Adsorbed layer on the centred rectangular lattice, with a hard core, V₄, V₅ and V₇

The infinite centred rectangular lattice consists of the integer points (x, y) with x + y even, with metric R² = x² + 2y². Each site has an occupation n = 0 or 1, and H = Σ V nᵢnⱼ, counting each pair once, with couplings labelled by symmetry class. No two particles may form a pair of class 1, 2 or 3. The particles model adatoms on the long-bridge sites of a bcc(110) face, ignoring any lower symmetry of the substrate.

class | R² | example | pairs per site
1 | 3 | (0,0) to (1,1) | 2
2 | 4 | (0,0) to (2,0) | 1
3 | 8 | (0,0) to (0,2) | 1
4 | 11 | (0,0) to (3,1) | 2
5 | 12 | (0,0) to (2,2) | 2
7 | 19 | (0,0) to (1,3) | 2

Bound the least energy per site E₀ at each coverage θ from 0 to close packing, for (V₄, V₅, V₇) = (−10, 7, −7), (8, 6, −3), (−4, −1, 2), (5, 1, −1) and (5, 3, 2).

With spatial averages θ = ⟨n⟩ and P = ⟨nᵢnⱼ⟩, the energy per site is E = 2V₄P₄ + 2V₅P₅ + 2V₇P₇. An inequality that holds in every state of a small cluster can be averaged over all the cluster's symmetry images. That makes it a linear constraint on these moments in any configuration, periodic or not. Below, a, b, c, … are the values on a cluster's sites, in order, and brackets give the classes of their pairs. Coexisting domains of two structures attain the chord between their points (θ, E). Kanamori's method proves a chord to be E₀ by writing E minus the chord as a sum of nonnegative terms.

For (−10, 7, −7), E = −20P₄ + 14P₅ − 14P₇. A search of periodic cells suggests these structures, with moments (θ, P₄, P₅, P₇):
I: the empty lattice; (0, 0, 0, 0); E = 0
II: particles only where 2x + y ≡ 0 mod 5 (5-site cell); (1/5, 1/10, 0, 1/10); E = −17/5
III: particles only where 3x − y ≡ 0 mod 8 (4-site cell); (1/4, 1/8, 1/8, 1/8); E = −5/2

On the triangle a (0,0), b (3,1), c (0,2) [ac excluded; ab, bc in class 4], the integer N = a−b+c has ⟨N⟩ = θ and ⟨N²⟩ = 3θ − 4P₄, so N(N−1) ≥ 0 gives L₁ = θ − 2P₄ ≥ 0.
On the triangle a (0,0), b (2,0), c (1,3) [ab excluded; ac, bc in 7], (a+b−c)(a+b−c−1) ≥ 0 gives L₂ = θ − 2P₇ ≥ 0.
Chord I–II is exact, as E + 17θ = 10L₁ + 7L₂ + 14P₅ ≥ 0.
On a (0,0), b (2,0), c (1,1), d (0,2), e (2,2) [ab, ac, ad, bc, be, cd, ce, de excluded; ae, bd in 5], N = a+b+c+d+e has ⟨N⟩ = 5θ and ⟨N²⟩ = 5θ + 4P₅, so (N−1)(N−2) ≥ 0 gives L₃ = 1 − 5θ + 2P₅ ≥ 0.
Chord II–III is exact, as E − (18θ − 7) = 10L₁ + 7L₂ + 7L₃ ≥ 0.
On the rhombus a (1,−1), b (0,0), c (2,0), d (1,1) [all pairs excluded], only one particle fits, so L₄ = 1 − 4θ ≥ 0.
Also 1/4 − θ = (1/4)L₄, so III is close-packed.

So at chemical potential μ the ground state has θ = 1/5 for −17 < μ < 18. A linear program at fixed θ also bounds E₀, starting from the range that the one-site moment leaves each term alone (Fréchet's inequalities). The table gives its bound at the θ of II and III as larger clusters are admitted, and the worst gap there, relative to |E| = 17/5 of II.

θ | 1/5 | 1/4 | gap
each term alone (Fréchet) | −34/5 | −17/2 | 176%
plus L on ≤ 3 sites | −17/5 | −17/4 | 51%
plus L on ≤ 4 sites | −17/5 | −17/4 | 51%
plus L on ≤ 5 sites | −17/5 | −5/2 | 0

For (8, 6, −3), E = 16P₄ + 12P₅ − 6P₇. The candidates are:
I: θ = 0, E = 0
IV: particles only where 3x − y ≡ 0 mod 12 (6-site cell); (1/6, 0, 0, 1/12); E = −1/2
III: θ = 1/4, E = 11/4

Chord I–IV is exact, as E + 3θ = 3L₂ + 16P₄ + 12P₅ ≥ 0.
On a (0,0), b (2,0), c (−1,1), d (1,3) [ab, ac excluded; bc in 4; cd in 5; ad, bd in 7], N = a+b+c−d has ⟨N⟩ = 2θ and ⟨N²⟩ = 4θ + 2P₄ − 2P₅ − 4P₇, so N(N−1) ≥ 0 gives L₅ = θ + P₄ − P₅ − 2P₇ ≥ 0.
On a (0,0), b (2,0), c (−1,1), d (1,1), e (0,2), f (2,2) [ab, ac, ad, ae, bd, bf, cd, ce, de, df, ef excluded; bc, cf in 4; af, be in 5], N = a+b+c+d+e+f has ⟨N⟩ = 6θ and ⟨N²⟩ = 6θ + 4P₄ + 4P₅, so (N−1)(N−2) ≥ 0 gives L₆ = 1 − 6θ + 2P₄ + 2P₅ ≥ 0.
Chord IV–III is exact, as E − (39θ − 7) = L₂ + 2L₅ + 7L₆ ≥ 0.
So θ = 1/6 for −3 < μ < 39. At θ = 1/4 the linear program's bound, with Fréchet's inequalities always kept, drops from 11/4 to 9/4 without L₅ and 9/8 without L₆. No other single L matters there.

For (−4, −1, 2), E = −8P₄ − 2P₅ + 4P₇. The candidates are:
I: θ = 0, E = 0
V: particles only where x + 3y ≡ 0 mod 12 (6-site cell); (1/6, 1/12, 0, 0); E = −2/3
III: θ = 1/4, E = −3/4

On a (1,−1), b (0,0), c (3,1), d (0,2) [ab, bd excluded; bc, cd in 4; ac in 5; ad in 7], N = a+b−c+d has ⟨N⟩ = 2θ and ⟨N²⟩ = 4θ − 4P₄ − 2P₅ + 2P₇, so N(N−1) ≥ 0 gives L₇ = θ − 2P₄ − P₅ + P₇ ≥ 0.
Chord I–V is exact, as E + 4θ = 2L₁ + 2L₇ + 2P₇ ≥ 0.
On a (1,−1), b (0,0), c (2,0), d (1,1), e (0,2), f (2,2) [ab, ac, ad, bc, bd, be, cd, cf, de, df, ef excluded; bf, ce in 5; ae, af in 7], N = a+b+c+d+e+f has ⟨N⟩ = 6θ and ⟨N²⟩ = 6θ + 4P₅ + 4P₇, so (N−1)(N−2) ≥ 0 gives L₈ = 1 − 6θ + 2P₅ + 2P₇ ≥ 0.
Chord V–III is exact, as E − (−θ − 1/2) = L₁ + 3L₇ + (1/2)L₈ ≥ 0.
So θ = 1/6 for −4 < μ < −1. At θ = 1/4 the linear program's bound drops from −3/4 to −3/2 without L₇. No other single L matters there.

For (5, 1, −1), E = 10P₄ + 2P₅ − 2P₇. The candidates are:
I: θ = 0, E = 0
IV: θ = 1/6, E = −1/6
VI: particles only at (0,0), with periods (2,2), (2,−2) (4-site cell); (1/4, 0, 1/4, 0); E = 1/2

Chord I–IV is exact, as E + θ = L₂ + 10P₄ + 2P₅ ≥ 0.
Chord IV–VI is exact, as E − (8θ − 3/2) = L₅ + (3/2)L₆ + 6P₄ ≥ 0.
So θ = 1/6 for −1 < μ < 8. At θ = 1/4 the linear program's bound drops from 1/2 to 1/4 without L₅. No other single L matters there.

For (5, 3, 2), E = 10P₄ + 6P₅ + 4P₇. The candidates are:
I: θ = 0, E = 0
VII: particles only where 2x + y ≡ 0 mod 8 (8-site cell); (1/8, 0, 0, 0); E = 0
IV: θ = 1/6, E = 1/3
VI: θ = 1/4, E = 3/2

Chord I–VII is exact, as E = 10P₄ + 6P₅ + 4P₇ ≥ 0.
On a (−1,−1), b (1,−1), c (−2,0), d (0,0), e (2,0), f (−1,1), g (1,1), k (0,2), l (2,2), m (1,3), add these lines, whose means follow the arrows:
  −(a + b + d + e + f + g + k + l) → −8θ
  ae + bc + ef + fl → 4P₄
  ag + bf + dl + ek → 4P₅
  ak + bk + bl + em → 4P₇
  al − cm → 0, in a further class 9, with R² = 27
Over 43 allowed states the least sum is −1, so L₉ = 1 − 8θ + 4P₄ + 4P₅ + 4P₇ ≥ 0.
Chord VII–IV is exact, as E − (8θ − 1) = L₉ + 6P₄ + 2P₅ ≥ 0.
Chord IV–VI is exact, as E − (14θ − 2) = L₆ + L₉ + 4P₄ ≥ 0.
So θ = 1/8 for 0 < μ < 8 and θ = 1/6 for 8 < μ < 14.

The searches whose results were kept took 0.1 s, with candidate clusters and inequalities already listed.